The order of the levels of a harmonic trap with a Gaussian dimple

In the continuum in three dimensions, H = −½∇² + V(r) (ħ = 1, unit mass), with V(r) = r²/2 − e^(−0.5r²). A level's label starts with its number of radial nodes plus one. In what order do the lowest levels come, and how short a proof does each step have?

Bounds are rounded outwards (lower ones down, upper ones up), and each staircase's heights away from the curve that it bounds, sometimes with an extra margin. Gaps between levels come from the printed numbers.

At a fixed energy ε, the reduced radial function obeys w″ = Qw, with Q = ℓ(ℓ + 1)/r² + 2(V − ε). By Sturm's theorem its zeros count the sector's levels below ε, and raising Q can only remove zeros. So a staircase above Q can prove that one level is below ε, and a staircase below Q that the next is above. The table lists consecutive levels from a validated integration, with the running number of states, not counting spin. It then gives the uncertified kinetic energy, the gap to the next level, between the middles of their intervals and relative to the lower one's kinetic energy, a separating ε, and the fewest steps found for the two staircases, with at most 60 each and round radii.

level | E between | states | ⟨T⟩ | gap | ε | steps
1s | 0.9306 and 0.9307 | 1 | 0.892 | 133% | 1.5 | 5 + 2
1p | 2.116 and 2.117 | 4 | 1.41 | 74% | 2.6 | 9 + 5
2s | 3.1646 and 3.1647 | 5 | 1.86 | 4.3% | – | none found
1d | 3.2447 and 3.2448 | 10 | 1.90 | 52% | 3.7 | 9 + 7
2p | 4.2354 and 4.2355 | 13 | 2.35 | 4.1% | – | none found
1f | 4.3307 and 4.3308 | 20 | 2.38 | 38% | 4.8 | 9 + 8
3s | 5.2469 and 5.2470 | 21 | 2.83 | 1.7% | – | none found
2d | 5.2952 and 5.2953 | 26 | 2.84 | 3.3% | – | none found
1g | 5.3879 and 5.3880 | 35 | 2.86 | – | – | –

Three of these pairs of staircases are written out below. On a step of height ±k², let a be k times its length. Then y = w′/w becomes k(y + k tanh a)/(k + y tanh a) for +k², and k(y − k tan a)/(k + y tan a) for −k². w starts at zero, and the last step adds a zero if it's entered with y < −k. A wall is an infinitely high step, which starts w at zero or ends the count. Each row gives the radius where a step ends, its height (proved in interval arithmetic), a, the new y and the zeros so far. The proof itself uses unrounded a and y.

For 1p < 2.6, Q = 2/r² − 5.2 + r² − 2e^(−0.5r²), and a staircase above Q must give at least one zero:
r | height | a | y | zeros
0.29 | wall | – | ∞ | 0
0.54 | 16.75 | 1.023 | 5.307 | 0
0.79 | 0.23 | 0.1199 | 2.312 | 0
1.45 | −2.83 | 1.110 | −0.2863 | 0
1.7 | −2.08 | 0.3606 | −0.8972 | 0
2 | −0.97 | 0.2955 | −1.656 | 0
2.4 | 0.8 | 0.3578 | −3.703 | 0
3.4 | 6.53 | 2.555 | 2.729 | 1
∞ | wall | – | – | 1

For 2s > 2.6, Q = −5.2 + r² − 2e^(−0.5r²), and a staircase below Q must give at most one zero:
r | height | a | y | zeros
1.45 | −7.21 | 3.893 | 2.872 | 1
1.85 | −3.8 | 0.7797 | 0.3843 | 1
2.25 | −2.14 | 0.5851 | −0.4982 | 1
2.75 | −0.3 | 0.2739 | −0.8758 | 1
∞ | 2.31 | – | k ≈ 1.520 | 1

For 1d < 3.7, Q = 6/r² − 7.4 + r² − 2e^(−0.5r²), and a staircase above Q must give at least one zero:
r | height | a | y | zeros
0.55 | wall | – | ∞ | 0
0.87 | 11.02 | 1.062 | 4.221 | 0
1.15 | −0.08 | 0.07920 | 1.922 | 0
1.85 | −2.57 | 1.122 | −0.4035 | 0
2.1 | −1.84 | 0.3391 | −0.9854 | 0
2.4 | −0.71 | 0.2528 | −1.724 | 0
2.8 | 1.17 | 0.4327 | −3.660 | 0
3.8 | 7.46 | 2.731 | 2.896 | 1
∞ | wall | – | – | 1

For 2p > 3.7, Q = 2/r² − 7.4 + r² − 2e^(−0.5r²), and a staircase below Q must give at most one zero:
r | height | a | y | zeros
0.36 | 6.28 | 0.9022 | 3.493 | 0
0.59 | −2.99 | 0.3977 | 1.497 | 0
1.85 | −5.64 | 2.992 | 2.048 | 1
2.2 | −3.76 | 0.6787 | 0.2614 | 1
2.55 | −2.33 | 0.5343 | −0.5826 | 1
2.95 | −0.67 | 0.3274 | −1.135 | 1
∞ | 1.5 | – | k ≈ 1.225 | 1

For 1f < 4.8, Q = 12/r² − 9.6 + r² − 2e^(−0.5r²), and a staircase above Q must give at least one zero:
r | height | a | y | zeros
0.69 | wall | – | ∞ | 0
1 | 14.51 | 1.181 | 4.602 | 0
1.25 | 2.19 | 0.3700 | 2.440 | 0
1.5 | −1.27 | 0.2817 | 1.299 | 0
2.1 | −2.66 | 0.9786 | −0.5149 | 0
2.45 | −1.69 | 0.4550 | −1.428 | 0
2.85 | −0.03 | 0.06928 | −3.363 | 0
3.8 | 5.67 | 2.262 | 2.704 | 1
∞ | wall | – | – | 1

For 3s > 4.8, Q = −9.6 + r² − 2e^(−0.5r²), and a staircase below Q must give at most two zeros:
r | height | a | y | zeros
1.1 | −11.7 | 3.763 | 4.781 | 1
1.4 | −9.5 | 0.9247 | 0.2271 | 1
2.15 | −8.4 | 2.174 | 5.007 | 2
2.45 | −5.2 | 0.6841 | 1.128 | 2
2.75 | −3.7 | 0.5771 | −0.08996 | 2
3 | −2.1 | 0.3623 | −0.6546 | 2
3.4 | −0.7 | 0.3347 | −1.299 | 2
∞ | 1.9 | – | k ≈ 1.378 | 2